Nucleation of superconductivity in a film in a reversing magnetic field

The linearized Ginzburg–Landau operator H = −∂²/∂x² + (−i∂/∂y − A(x))² acts in the continuum strip, with ψ = 0 at x = 0 and ∂ψ/∂x = 0 at x = 3.5. The field B = A′ is 1 for 0 < x < 1.5 and −1 for 1.5 < x < 3.5, and A(0) = 0. Enclose E, the bottom of the spectrum.

Bounds are rounded outwards (lower ones down, upper ones up), and the least values of G and the parabolas' minima are rounded down. Gaps come from the printed numbers.

Here A = x and −x + 3 in turn. For ψ = e^(iky)f(x), the potential for f is (A − k)², with lowest level E(k).

From above, take f = 8x − x² on 0 < x < 3.5.
x | ∫f² | ∫f′² | ∫Af² | ∫A²f²
0 to 1.5 | 8523/160 | 129/2 | 37503/640 | 310311/4480
1.5 to 3.5 | 43943/120 | 62/3 | 31319/240 | 530461/3360
The best k is ⟨A⟩ ≈ 0.4508, with energy 0.2030 + 0.5415 − 0.2032, so E ≤ 0.542.

At k = 0.4, for any continuous F, expanding ∫(f′ + Ff)² ≥ 0 bounds E(k) by the least of G = F′ − F² + (A − 0.4)².
x | F | G | least
0 to 0.25 | −2 + 4.16x | 0.32 + 15.84x − 16.3056x² | 0.320
0.25 to 0.5 | −1.27 + 1.24x | −0.2129 + 2.3496x − 0.5376x² | 0.340
0.5 to 0.75 | −1.03 + 0.76x | −0.1409 + 0.7656x + 0.4224x² | 0.347
0.75 to 1 | −0.79 + 0.44x | −0.0241 − 0.1048x + 0.8064x² | 0.350
1 to 1.25 | −0.47 + 0.12x | 0.0591 − 0.6872x + 0.9856x² | 0.357
1.25 to 1.5 | 0.03 − 0.28x | −0.1209 − 0.7832x + 0.9216x² | 0.340
1.5 to 1.75 | −0.09 − 0.2x | 6.5519 − 5.236x + 0.96x² | 0.328
1.75 to 2 | −0.72 + 0.16x | 6.4016 − 4.9696x + 0.9744x² | 0.360
2 to 2.25 | −1.04 + 0.32x | 5.9984 − 4.5344x + 0.8976x² | 0.340
2.25 to 2.5 | −1.22 + 0.4x | 5.6716 − 4.224x + 0.84x² | 0.361
2.5 to 2.75 | −1.12 + 0.36x | 5.8656 − 4.3936x + 0.8704x² | 0.321
2.75 to 3 | −1.01 + 0.32x | 6.0599 − 4.5536x + 0.8976x² | 0.325
3 to 3.25 | −0.65 + 0.2x | 6.5375 − 4.94x + 0.96x² | 0.357
3.25 to 3.5 | 0.26 − 0.08x | 6.6124 − 5.1584x + 0.9936x² | 0.342
The boundary term has the right sign, as F(3.5) = −0.02 ≤ 0, so E(0.4) ≥ 0.320, against an uncertified estimate of 0.523.

A ranges from −0.5 to 1.5, and beyond those k the potential only rises. In between, E(k) − k² is a minimum of functions linear in k, so it's concave and lies above its chords. Fine step potentials bound E(k) at each node:
k | E(k) ≥ | parabola below E back to the last node (rounded) | its minimum
−0.5 | 0.986 | – | –
0.2 | 0.539 | k² − 0.3386k + 0.5667 | 0.538 at 0.17
0.37 | 0.522 | k² − 0.6700k + 0.6330 | 0.520 at 0.34
0.5 | 0.528 | k² − 0.8238k + 0.6899 | 0.520 at 0.41
0.7 | 0.565 | k² − 1.0150k + 0.7855 | 0.527 at 0.51
1.5 | 1.089 | k² − 1.5450k + 1.1565 | 0.559 at 0.77
The weakest stretch, 0.37 to 0.5, gives E ≥ 0.520.

Finite elements at k = 0.383 give E ≤ 0.52293. Adding nodes where the bound is weakest, with each E(k) bounded to five places:
nodes | weakest k | lower | gap/max abs(B) | seconds
2 | 0.47 | 0.03 | 0.49 | 0.1
4 | 0.72 | 0.480 | 0.043 | 0.2
7 | 0.33 | 0.5215 | 0.0014 | 0.2
9 | 0.38 | 0.52280 | 1.3e-4 | 0.3
With 9 nodes, the parabolas stay above the unrounded upper bound outside [0.33, 0.41], so any minimizing k lies there.

At k = 0.383, ⟨x⟩ ≈ 2.55, ⟨(A − k)²⟩ ≈ 0.306 and E″ ≈ 0.91, and the regions hold 0.0842 and 0.9158 of the state (uncertified).